Sums of squares for the cluster–Ising chain in a field

Each site n ∈ ℤ has a spin ½, with Pauli matrices Xₙ, Yₙ, Zₙ, and

H = Σₙ [−XₙZₙ₊₁Xₙ₊₂ − XₙXₙ₊₁ − 0.5 Zₙ].

Bound the ground-state energy per site, e, by writing H as a constant plus squares.

Bounds are rounded outwards (lower ones down, upper ones up), but values after ≈ are rounded to the nearest. Gaps come from the printed numbers.

Term by term, e ≥ −2.5. Anticommuting terms do better: (−X₁Z₂X₃ − X₁X₂ − 0.5Z₁)² = 2.25, so e ≥ −1.5.

A square A†A has a nonnegative mean, and a Pauli string's lies in [−1, 1]. Write ≃ for equality once summed over translates.
A = 3 − Z₁ − 2X₁X₂ − 2X₁Z₂X₃ has A†A = 18 − 6Z₁ − 12X₁X₂ − 12X₁Z₂X₃.
The summand of H is then ≃ (1/12) A†A − 3/2, so e ≥ −3/2 ≈ −1.5000. That does no better than the anticommuting sets.

Matrix-product states of bond dimension χ give e ≤ −1.4442 (χ = 2) and −1.4443 (χ = 4 to 32). The best product state found has −1.3814, which puts the correlation energy at about 0.0629. Gaps to −1.4443 below are fractions of that.

A semidefinite program finds the best squares built from all strings, of limited length, in a window of sites, with leftover terms of H bounded by their size:

most factors | most sites spanned | window | strings | e ≥ | gap | time
1 | 1 | 4 | 13 | −2.086 | 10× | 0.01 s
1 | 1 | 12 | 37 | −2.078 | 10× | 0.02 s
2 | 2 | 4 | 40 | −1.481 | 58% | 0.02 s
2 | 2 | 10 | 112 | −1.459 | 23% | 0.09 s
2 | 3 | 6 | 100 | −1.4542 | 16% | 0.08 s
3 | 3 | 4 | 112 | −1.481 | 58% | 0.05 s
3 | 3 | 6 | 208 | −1.4535 | 15% | 0.4 s
2 | 3 | 10 | 184 | −1.4516 | 12% | 0.3 s
3 | 3 | 8 | 304 | −1.4476 | 5.2% | 3 s
3 | 4 | 6 | 397 | −1.4535 | 15% | 3 s

So −1.4476 ≤ e ≤ −1.4443. The lower bound comes from the row (3, 3, 8), by a separate certificate that is not printed. The row (2, 3, 10) falls from −1.4516 to −1.4537 when the squares may not use XₙYₙ₊₁ anywhere, −1.4537 without YₙXₙ₊₁, −1.4533 without YₙYₙ₊₁, −1.4527 without XₙXₙ₊₁, −1.4523 without ZₙZₙ₊₁, −1.4522 without Zₙ, −1.4522 without XₙXₙ₊₂ and −1.4520 without Xₙ. Other strings, which it uses no more than these, were not tested.

uncertified mean | best row's optimum | trial state
XₙZₙ₊₁Xₙ₊₂ | 0.551 | 0.534
XₙXₙ₊₁ | 0.692 | 0.703
Zₙ | 0.407 | 0.414